10 repelling beads joined by 15 springs

Classical beads a to j move in three dimensions. Each of the springs ab, ae, af, aj, bc, bh, cd, de, di, ef, ej, fg, fj, gh, gi has the energy r²/2, and each of the 45 pairs of beads adds 1/r, r being their distance. Springs can cross. Enclose the lowest energy E₀.

Bounds are rounded outwards (lower ones down, upper ones up), the best c down, and energies in other dimensions up. Gaps come from the printed bounds.

For any w > 0, 1/r ≥ m(w) − wr²/2 with m = (3/2)w^(1/3), and equality at w = 1/r³. Giving each pair a weight w leaves Σ m(w) plus a quadratic form in the positions, with the matrix Ω = L − L(w), where L is the springs' graph Laplacian and L(w) that of the weights. So Ω ⪰ 0 proves E₀ ≥ Σ m(w).

Equal weights. The degrees are 4, 3, 2, 3, 4, 4, 3, 2, 2, 3, and det(λ − L) = λ(λ − 1)(λ − 4)(λ − 5)(λ³ − 10λ² + 29λ − 23)². Its lowest nonzero root, 1, must cover the eigenvalue 10w of L(w), so w = 0.1 and E₀ ≥ 31.33.

Paths. There are 15, 21, 9 pairs at graph distances D = 1, 2, 3. Try w = c/D³. By Cauchy–Schwarz a pair's r² is at most D times the sum of r² along a shortest path, so it loads each spring there by c/D², shared equally among such paths. The loads, divided by c, are
ab de fg: 1 + 5/4 + 2/9 = 2.4722
bc bh cd di gh gi: 1 + 3/4 + (5/2)/9 = 2.0278
ae af ef: 1 + 2/4 + 1/9 = 1.6111
aj ej fj: 1 + 1/4 + 1/9 = 1.3611
Loads up to 1 keep Ω ⪰ 0, so c ≈ 0.4045. The unrounded c gives m ≈ 1.1093, 0.5547, 0.3698 and E₀ ≥ 31.61. Testing Ω directly allows c = 0.5479, for 34.98.

Free weights. E is convex in the Gram matrix of the beads, so its minimum in 9 dimensions is easy to find, and its unrounded distances give the best w, here rounded down.
pairs | D | r | w | m
ab de fg | 1 | 1.490 | 0.302 | 1.00638
ae af ef | 1 | 1.119 | 0.714 | 1.34068
aj ej fj | 1 | 1.104 | 0.742 | 1.35798
bc bh cd di gh gi | 1 | 1.333 | 0.422 | 1.12511
ac ah ce ei fh fi | 2 | 2.203 | 0.0935 | 0.68081
ad ag be bf df eg | 2 | 2.117 | 0.105 | 0.70765
bd bg dg | 2 | 2.020 | 0.121 | 0.74191
bj dj gj | 2 | 2.572 | 0.0587 | 0.58296
ch ci hi | 2 | 2.244 | 0.0885 | 0.66846
ai cf eh | 3 | 2.713 | 0.05 | 0.55260
bi cg dh | 3 | 2.512 | 0.0631 | 0.59717
cj hj ij | 3 | 3.077 | 0.0343 | 0.48737
Ω has the diagonal 1.081, 1.28, 0.645, 1.28, 1.081, 1.081, 1.28, 0.645, 0.645, 0.495, and exact elimination finds only the positive pivots 1.08, 0.830, 0.314, 0.525, 0.407, 0.851, 0.02, 0.002, 0.001. So E₀ ≥ 37.087. Weights of 14 digits (0.01 s) give 37.102575, and with the best of 150 descents in 3D,
37.102575 ≤ E₀ ≤ 37.102576.

Relative to the upper bound, the gap is 16% with equal weights, 15% with paths, 5.7% with the best c and under 0.0001% with free weights. The relaxed optimum spans 3 dimensions (numerically), with Σx² = 9.37, 5.18, 5.18 along its principal axes. The best energies found in 1D (51.1389) and in 2D (39.1542) obey the same bound.